The saturation field of the two-orbital Kanamori model on the square lattice

Spin-½ electrons move on an infinite two-dimensional lattice. Each site i also has a second orbital, labelled i′. The bond vectors, in the lattice basis, are (1,0), (0,1). Each site has four bonds.

  H = Σ_bonds [−t T_ij − t′ T_i′j′] + Σ_sites [(U/2) q_i² + (U₂/2) q_i′² + ε′ q_i′ + U′ q_i q_i′ − J_H(2 S_i·S_i′ + (1/2) q_i q_i′ − P_ii′)],

with T_ij = Σ_σ (c†_iσ c_jσ + h.c.), q_i = n_i − 1, S_i the spin at i and P_ij = c†_i↑ c†_i↓ c_j↓ c_j↑ + h.c. Here t = 1, t′ = 0.5, U = 8, U₂ = 8, ε′ = 2, U′ = 4 and J_H = 2. There are n = 2 electrons per site. A field adds −ω times the total Sᶻ. What is the least ω = ω_c at which the state with all spins up is a ground state?

Bounds are rounded outwards (lower ones down, upper ones up), and Lanczos's values of Δ up. Percentages come from the printed bounds.

A lower bound on ω_c. The polarized state cannot hop, and is an eigenstate of H with energy −1 per site. If one flipped spin changes H by Δ, a dilute gas of them wins for ω < −Δ. Apply 3 S⁻_i + 2 S⁻_i′, summed over the cells R with phase exp(ik·R) at k = (π, π). Lanczos's recursion from this state has the diagonal elements 2/13, 14706/1417, ≈10.186, ≈9.3800, ≈9.4618 and squared couplings 2180/169, ≈17.911, ≈16.746, ≈20.078. Numbers marked ≈ are rounded from exact fractions, which the later steps use. Two vectors give Δ ≤ −0.9816, and further ones −1.1437, −1.1734 and −1.1812.
A larger basis has every configuration, up to translation, that H reaches in a few steps from a flip within one site. With 100 of them, the lowest Δ is about 0.000 at k = (0, 0), −0.254 at (0, π/2), −0.514 at (0, π), −0.260 at (π/3, π/3), −0.849 at (2π/3, 2π/3), −0.841 at (π, π/2) and −1.178 at (π, π). At k = (π, π) the proved bounds are:
steps | configurations | ω_c is at least
1 | 20 | 0.9836
2 | 52 | 1.1505
3 | 100 | 1.1778
4 | 164 | 1.1823
6 | 340 | 1.1832
Going on to 884 configurations adds nothing at this precision.
The flip can also fall apart. A hole at k = (π, π) changes H by at most 1.0000, and a distant down electron at k = (0, 0) by at most 1.0000, which together prove nothing.

An upper bound. Spread the terms of one cell of H − ωSᶻ − μ Σ (q_i + q_i′) over equivalent places in a cluster operator h. The whole is then a positive sum of symmetric copies of h, so if all spins up is lowest in each, it is an exact ground state. The table has the least ω for which this was proved, with each type of term's total shared equally and with the shares optimized. Sites are named by position, so 10 is the site at (1,0).
row | sites | bonds | equal weights | optimized | excess over 1.1832 | seconds
(a) | 00 01 | 1 | 3.607 | 3.607 | 205% | <0.1
(b) | 00 01 10 | 2 | 3.397 | 2.695 | 128% | 1
(c) | 00 01 10 11 | 4 | 2.362 | 2.362 | 99.6% | 8
(d) | 00 01 02 11 | 3 | 3.736 | 2.204 | 86% | 17

Row (a), with sites numbered from 1 as listed, has bonds 12. At ω = 3.61 and μ = 0, take
  h = −2 T_12 − T_1′2′ + 2(P_11′ + P_22′)/2 − 4(S_1·S_1′ + S_2·S_2′)/2 + 4(q_1² + q_2²)/2 + 4(q_1′² + q_2′²)/2 + 3(q_1 q_1′ + q_2 q_2′)/2 + 2(q_1′ + q_2′)/2 − 3.61(Sᶻ_1 + Sᶻ_2)/2 − 3.61(Sᶻ_1′ + Sᶻ_2′)/2.
All spins up has −4.61. With Sᶻ lower by ½, 1, 3/2, … the lowest levels exceed that by about 1.40, 0.002, 1.05, 0.93, 2.85, 3.61, 6.82, 7.22. So ω_c ≤ 3.61. The table's 3.607 has a separate certificate, not shown, with less rounded coefficients.

Row (b) has bonds 12 13. At ω = 2.7 and μ = 0.951, take
  h = −2(T_12 + T_13)/2 − (T_1′2′ + T_1′3′)/2 + 1.475 P_11′ + 0.525(P_22′ + P_33′)/2 − 2.908 S_1·S_1′ − 1.092(S_2·S_2′ + S_3·S_3′)/2 + 3.058 q_1² + 0.942(q_2² + q_3²)/2 + 3.724 q_1′² + 0.276(q_2′² + q_3′²)/2 + 2.632 q_1 q_1′ + 0.368(q_2 q_2′ + q_3 q_3′)/2 + 0.352 q_1′ + 0.697(q_2′ + q_3′)/2 − 0.317 q_1 − 0.634(q_2 + q_3)/2 − 1.125 Sᶻ_1 − 1.575(Sᶻ_2 + Sᶻ_3)/2 − 1.791 Sᶻ_1′ − 0.909(Sᶻ_2′ + Sᶻ_3′)/2.
All spins up has −3.7. The levels exceed that by about 0.05, 0.002, 0.003, 0.09, 0.19, 0.55, 0.96, 1.30, 2.85, 3.26, 4.74, 5.40. So ω_c ≤ 2.7. The table's 2.695 has a separate certificate.

Row (c) has bonds 12 13 24 34. At ω = 2.37 and μ = 0, take
  h = −2(T_12 + T_13 + T_24 + T_34)/4 − (T_1′2′ + T_1′3′ + T_2′4′ + T_3′4′)/4 + 2(P_11′ + P_22′ + P_33′ + P_44′)/4 − 4(S_1·S_1′ + S_2·S_2′ + S_3·S_3′ + S_4·S_4′)/4 + 4(q_1² + q_2² + q_3² + q_4²)/4 + 4(q_1′² + q_2′² + q_3′² + q_4′²)/4 + 3(q_1 q_1′ + q_2 q_2′ + q_3 q_3′ + q_4 q_4′)/4 + 2(q_1′ + q_2′ + q_3′ + q_4′)/4 − 2.37(Sᶻ_1 + Sᶻ_2 + Sᶻ_3 + Sᶻ_4)/4 − 2.37(Sᶻ_1′ + Sᶻ_2′ + Sᶻ_3′ + Sᶻ_4′)/4.
All spins up has −3.37. The levels exceed that by about 0.55, 0.002, 0.46, 0.32, 0.99, 0.76, 1.47, 1.28, 2.06, 1.94, 2.77, 2.69, 3.42, 3.56, 4.69, 4.74. So ω_c ≤ 2.37. The table's 2.362 has a separate certificate.

Row (d) has bonds 12 23 24. At ω = 2.21 and μ = 1.019, take
  h = −2(T_12 + T_23 + T_24)/3 − (T_1′2′ + T_2′3′ + T_2′4′)/3 + 0.52(P_11′ + P_33′ + P_44′)/3 + 1.48 P_22′ − 1.175(S_1·S_1′ + S_3·S_3′ + S_4·S_4′)/3 − 2.825 S_2·S_2′ + 1.063(q_1² + q_3² + q_4²)/3 + 2.937 q_2² + 0.328(q_1′² + q_3′² + q_4′²)/3 + 3.672 q_2′² + 0.184(q_1 q_1′ + q_3 q_3′ + q_4 q_4′)/3 + 2.816 q_2 q_2′ + 0.729(q_1′ + q_3′ + q_4′)/3 + 0.252 q_2′ − 0.764(q_1 + q_3 + q_4)/3 − 0.255 q_2 − 1.293(Sᶻ_1 + Sᶻ_3 + Sᶻ_4)/3 − 0.917 Sᶻ_2 − 0.768(Sᶻ_1′ + Sᶻ_3′ + Sᶻ_4′)/3 − 1.442 Sᶻ_2′.
All spins up has −3.21. The levels exceed that by about 0.02, 0.002, 0.003, 0.06, 0.12, 0.19, 0.32, 0.52, 0.68, 0.88, 1.07, 1.25, 2.59, 2.79, 4.00, 4.42. So ω_c ≤ 2.21. The table's 2.204 has a separate certificate.

Row (d) is best, and equal weights reach only 2.362. Result: 1.1832 ≤ ω_c ≤ 2.204. So no larger complex can lie more than 1.0208 per flip below the best of the trial states. The upper bound comes from the separate certificate for row (d).